24 spin-polarized electrons on Haldane's sphere at 2l = 31 with V₁, V₃, V₅ and V₇ repulsion

N = 24 spin-polarized electrons share the 32 orbitals of one Landau level on a sphere, a finite shell with l = 31/2. That is one flux quantum above the value 2l = (5/4) N of the conjugate Laughlin ν = 4/5 state. With n_m the number of pairs of angular momentum 2l − m (m odd), and Haldane's pseudopotentials V_m as coefficients,
H = n₁ + 0.6 n₃ + 0.4 n₅ + 0.2 n₇.
Bound the ground-state energy E.

Bounds are rounded outwards (lower ones down, upper ones up), and the certificate's constant down. Gaps come from the printed numbers, and the shares of the excess are rounded to sum to 100%.

The 16 numbers n_m ≥ 0 sum to 276. Spread evenly over the pair states they give 70.22, the mean energy of all 1.1×10⁷ states. The occupations 01111111111110000001111111111110 of the L_z orbitals give E ≤ 67.62. An unrestricted determinant (0.6 s) gives E ≤ 67.37. The best vector in 178,870 occupation states (130 s) gives E ≤ 66.98. Gaps to the best upper bound are given as shares of the 3.24 gained below that mean.

Minimizing ⟨H⟩ over mean n_m, under conditions that every state obeys, bounds E from below. The rank-k density multipole has the square G_k = 24 + 2 Σ R_k(m) n_m ≥ 0, where the 6j symbol in R_k(m) = 32(−1)^m{31/2 31/2 31−m; 31/2 31/2 k} makes it a polynomial in x = (31 − m)(32 − m)/511.5 − 1: R₁ = x, R₂ = (1023 x² + 2 x − 341)/680. The eight holes form h_m = n_m − (1/2) w_m ≥ 0 pairs in a channel of w_m states, so n₁ ≥ 61/2, n₃ ≥ 57/2, n₅ ≥ 53/2 and so on.
The G_k with k ≤ 1 leave the bound at the trivial 0.
With G₁ and G₂ alone, the minimum 47.31 has n₃ ≈ 78.85, n₉ ≈ 140.33 and n₃₁ ≈ 56.82, where R₂ ≈ 0.019, −0.501, 1.000 and G₁ = G₂ = 0. Dually, with rounded multipliers, every V_m ≥ 0.2173 + 0.6373 R₁ + 0.4200 R₂, and Σ R_k n_m ≥ −12, so E ≥ 276·0.2173 − 12·1.0573 ≥ 47.28.
With G₁, …, G₃ alone, the minimum 54.21 has n₁ ≈ 54.21, n₉ ≈ 159.19, n₂₃ = 48 and n₂₅ ≈ 14.60, where R₃ ≈ 0.155, 0.011, −0.294, −0.554 and G₁ = G₂ = G₃ = 0. Dually, again with rounded multipliers, every V_m ≥ 0.2500 + 0.5811 R₁ + 0.4902 R₂ + 0.1639 R₃, so E ≥ 276·0.2500 − 12·1.2352 ≥ 54.17.
With G₁, …, G₆ alone, the minimum 59.51 has n₁ ≈ 20.50, n₃ ≈ 64.36, n₅ ≈ 0.987, n₉ ≈ 96.20, n₁₇ ≈ 35.15, n₁₉ ≈ 44.59 and n₃₁ ≈ 14.21, where R₆ ≈ −0.456, 0.161, 0.290, −0.319, 0.213, −0.096, 1.000 and G₁ = G₂ = G₃ = G₄ = G₅ = G₆ = 0.
With G₁, …, G₈ alone, the minimum 60.28 has n₁ ≈ 21.14, n₃ ≈ 60.97, n₅ ≈ 6.41, n₉ ≈ 90.87, n₁₇ ≈ 61.55, n₁₉ ≈ 11.35, n₂₅ ≈ 9.92 and n₂₇ ≈ 13.79, where R₇ ≈ −0.447, 0.336, −0.023, −0.016, −0.329, −0.187, 0.303, −0.146 and G₁ = G₂ = G₃ = G₄ = G₅ = G₆ = G₇ = 0.
Each row gives the bound, and the multipole that its minimum violates most, both from unrounded n_m.
conditions | E ≥ | gap | worst multipole | time
G_k, k ≤ 1 | 0.00 | 2067% | G₂ = −248 | <1 ms
G_k, k ≤ 2 | 47.31 | 607% | G₁₅ = −172 | <1 ms
G_k, k ≤ 3 | 54.21 | 394% | G₆ = −169 | <1 ms
G_k, k ≤ 4 | 54.21 | 394% | G₆ = −169 | <1 ms
G_k, k ≤ 5 | 54.21 | 394% | G₆ = −169 | 1 ms
G_k, k ≤ 6 | 59.51 | 231% | G₁₅ = −81 | 2 ms
G_k, k ≤ 8 | 60.28 | 207% | G₁₀ = −96 | 2 ms
G_k, k ≤ 10 | 61.27 | 176% | G₁₁ = −66 | 3 ms
G_k, k ≤ 12 | 64.23 | 85% | G₁₅ = −72 | 4 ms
G_k, k ≤ 16 | 64.57 | 74% | G₁₉ = −29 | 10 ms
G_k, k ≤ 20 | 64.61 | 73% | G₂₃ = −6.9 | 10 ms
G_k, k ≤ 28 | 64.71 | 70% | all ≥ 0 | 20 ms
all G_k, holes | 65.41 | 48% | all ≥ 0 | 40 ms

A rounded certificate for the full linear program subtracts
0.3 G₁ + 0.2136 G₂ + 0.0501 G₃ + 0.0029 G₅ + 0.0006 G₁₀ + 0.0034 G₁₅ + 0.033 G₂₀ + 0.0568 G₂₁ + 0.0266 G₂₂ + 0.0699 h₅ + 0.0606 h₇ + 0.057 h₁₅ + 0.0088 h₁₇ + 0.0354 h₁₉ + 0.0122 h₂₃
from H, leaving the constant −11.53665 and pair energies ≥ 0.27869. So E ≥ 276·0.27869 − 11.53665 ≥ 65.38. The best trial state's excess of 1.60 over that sits, by unrounded values, in h₇ (18%), G₂₁ (16%), G₃ (12%), h₅ (11%), G₂ (9%) and G₂₀ (9%), with the other 25% in smaller terms. The unrounded certificate, which isn't printed, proves the stronger 65.41.

For cubic O, O†O + OO† has no three-body part, so it constrains the n_m too. Its positivity for O = a†a†a† (T1: 42 blocks up to 5×5, 60 ms) leaves the bound as it is. Adding O = a†a†a (T2: 46 blocks up to 16×16, 0.2 s) gives 66.34 (gap 20%). In all, 66.34 ≤ E ≤ 66.98, with the lower bound from the run with T2, whose own certificate isn't printed.

The mean n_m for m ≤ 19 at each optimum, and the structure factor from all the unrounded n_m (uncertified):
m | x | spread evenly | linear program | + T1, T2 | best trial
1 | 0.82 | 33.94 | 31.32 | 30.50 | 30.70
3 | 0.59 | 31.72 | 30.99 | 33.18 | 31.34
5 | 0.37 | 29.49 | 26.50 | 26.50 | 29.01
7 | 0.17 | 27.27 | 24.50 | 26.68 | 29.31
9 | −0.01 | 25.04 | 39.24 | 31.72 | 27.32
11 | −0.18 | 22.81 | 21.77 | 23.59 | 22.64
13 | −0.33 | 20.59 | 19.46 | 20.12 | 19.93
15 | −0.47 | 18.36 | 16.50 | 16.50 | 17.89
17 | −0.59 | 16.14 | 14.50 | 15.67 | 16.23
19 | −0.70 | 13.91 | 12.50 | 13.86 | 14.33
G_k/24 for k = 1, …, 12, linear program: 0, 0, 0, 1.07, 0, 0.05, 0.28, 0.83, 0.31, 0, 0.13, 0.54.
+ T1, T2: 0.004, 0.03, 0.11, 0.64, 0.16, 0.19, 0.39, 0.74, 0.30, 0.19, 0.17, 0.28.
Best trial: 0.00, 0.03, 0.15, 0.43, 0.44, 0.26, 0.29, 0.45, 0.37, 0.29, 0.26, 0.27.

Adding ⟨H⟩ ≤ 66.98 and extremizing each quantity proves that every ground state has 30.50 ≤ ⟨n₁⟩ ≤ 33.83, 28.50 ≤ ⟨n₃⟩ ≤ 34.97, 2.43 ≤ ⟨G₈⟩ ≤ 23.53 and G₁ ≤ 2.28. As L(L + 1) = 255.75 G₁, its angular momentum is L ≤ 23, out of a possible 96.